The Ising ferromagnet in a field on a three-dimensional net with coordination 3, 4 and 5, from its Lee–Yang zeros

The infinite net has sites A, B, C and D in each cell (r₁,r₂,r₃). The bonds are A–B(−1,0,0), A–B(0,−1,0), A–C, A–D, A–D(0,0,−1), B–C, C–D, C–D(1,1,0) and their translates, where a bare letter means cell 0. Relative to all spins up, each bond of unlike spins has weight u = e^(−2βJ) = 3/5, and each down spin z = e^(−2βh) = 2/3. Bound p = lim (ln Z)/N per site.

Bounds, including that on the zeros' angle, are rounded outwards (lower ones down, upper ones up). Gaps come from the printed numbers.

By Lee and Yang all zeros lie at z = e^(iθ), so p is the mean of g(x) = ½ ln(1/9 + (2/3)x) over x = 2 − 2cos θ in [0, 4], and g's derivatives alternate in sign. The cluster expansion p = Σ bₖzᵏ gives cₖ = ⟨cos kθ⟩ = −k bₖ, and then ⟨x⟩ = 2 − 2c₁, ⟨x²⟩ = 6 − 8c₁ + 2c₂, and so on.

A cell has one site of coordination 3, two sites of coordination 4 and one site of coordination 5, eight bonds, one triangle and no four-rings. Expanding the density of down spins on Weitz's tree of self-avoiding walks gives, per cell of four sites:
4b₁ = u³ + 2u⁴ + u⁵, so c₁ = −432/3125
4b₂ = u⁵ + (7/2)u⁶ + 2u⁷ − 5u⁸ − 3u⁹ − (1/2)u¹⁰, so c₂ ≈ −0.08990
4b₃ = 4u⁷ + 10u⁸ − (5/3)u⁹ − 24u¹⁰ − 16u¹¹ + (32/3)u¹² + 14u¹³ + 4u¹⁴ + (1/3)u¹⁵, so c₃ ≈ −0.07858
4b₄ = 3u⁸ + 13u⁹ + (49/2)u¹⁰ − 27u¹¹ − (441/4)u¹² − 50u¹³ + 121u¹⁴ + 132u¹⁵ − (19/2)u¹⁶ − 63u¹⁷ − (59/2)u¹⁸ − 5u¹⁹ − (1/4)u²⁰, so c₄ ≈ −0.06652
4b₅ = 3u⁹ + 14u¹⁰ + 41u¹¹ + 48u¹² − 161u¹³ − 474u¹⁴ − (354/5)u¹⁵ + 916u¹⁶ + 801u¹⁷ − 478u¹⁸ − 931u¹⁹ − (1148/5)u²⁰ + 265u²¹ + 198u²² + 53u²³ + 6u²⁴ + (1/5)u²⁵, so c₅ ≈ −0.05287
4b₆ = u¹⁰ + 16u¹¹ + 61u¹² + 148u¹³ + 17u¹⁴ − (2807/3)u¹⁵ − 1869u¹⁶ + 719u¹⁷ + (34441/6)u¹⁸ + 3675u¹⁹ − 5903u²⁰ − (24922/3)u²¹ + 227u²² + 5911u²³ + (9130/3)u²⁴ − 740u²⁵ − 1232u²⁶ − 479u²⁷ − 86u²⁸ − 7u²⁹ − (1/6)u³⁰, so c₆ ≈ −0.03928
The next cₖ are about −0.0316, −0.0237, −0.0169, −0.0112, −0.00659.

For k = 0, 1, …, the moments mₖ = ⟨xᵏ⟩ begin 1, 7114/3125, then about 6.92611, 23.2255, 81.5725, 294.331. The means of (4 − x)xᵏ begin 5386/3125, then about 2.17981, 4.47894, 11.3296, 31.9587. These means, and the rules and series below, use the unrounded cₖ.

A Gauss, Radau or Lobatto rule replaces the spectrum by a few weighted nodes with the same moments up to order K, fixing none, one or both ends of x's range as nodes. The others are the roots of a polynomial that is orthogonal under the weight which vanishes at those ends. The rule integrates a Hermite interpolant of g, whose remainder has one sign, so rules with a node at 0 give lower bounds and the others upper bounds.
K = 1: Lobatto gives 0.4309 g(0) + 0.5691 g(4) ≈ −0.4734 + 0.2907, so p ≥ −0.183.
   Gauss gives g(2.276), so p ≤ 0.244.
K = 2: Radau gives 0.2518 g(0) + 0.7482 g(3.042) ≈ −0.2766 + 0.2845, so p ≥ 0.007.
   Radau gives 0.6301 g(1.265) + 0.36989 g(4) ≈ −0.0147 + 0.1889, so p ≤ 0.175.
K = 3: Lobatto gives 0.16566 g(0) + 0.54536 g(2.055) + 0.28898 g(4) ≈ −0.1820 + 0.1071 + 0.1476, so p ≥ 0.072.
   Gauss, from the roots of x² − 4.2772x + 2.8108, gives 0.4481 g(0.8109) + 0.5519 g(3.466) ≈ −0.0959 + 0.2441, so p ≤ 0.149.
K = 4: Radau, from the roots of x² − 5.067x + 5.214, gives 0.11604 g(0) + 0.4252 g(1.436) + 0.4588 g(3.631) ≈ −0.1275 + 0.0141 + 0.2131, so p ≥ 0.099.
   Radau, from the roots of x² − 3.2896x + 1.5618, gives 0.3411 g(0.5754) + 0.4320 g(2.714) + 0.2269 g(4) ≈ −0.120 + 0.141 + 0.116, so p ≤ 0.137.

Gaps are relative to the last row's midpoint, p ≈ 0.125, and K = 9 is skipped.
K | p ≥ | p ≤ | gap/p
5 | 0.112 | 0.132 | 16%
6 | 0.118 | 0.129 | 8.8%
7 | 0.1216 | 0.1274 | 4.6%
8 | 0.1233 | 0.1266 | 2.6%
10 | 0.1248 | 0.1260 | 0.96%
11 | 0.12517 | 0.12579 | 0.50%
These rules and 11 exact moments took 9 s. Up to K = 1 the lower rules don't beat the trivial p ≥ 0. The cluster expansion begins with about 0.09216 + 0.01998 + 0.007761 + 0.003285 ≈ 0.1232. Over a range of z, K = 8 gives:
z | p ≥ | p ≤
1/10 | 0.014301 | 0.014302
1/4 | 0.037855 | 0.037857
1/2 | 0.08497 | 0.08527
2/3 | 0.1233 | 0.1266
3/4 | 0.1439 | 0.1522
9/10 | 0.173 | 0.210

The magnetization is M = ⟨(5/9)/(1/9 + (2/3)x)⟩. That function's derivatives have the opposite signs, so the K = 11 rules swap sides and give 0.631 ≤ M ≤ 0.645. The lowest node of the upper rule for p, x = 0.168, proves that zeros come within 0.413 radians of z = 1.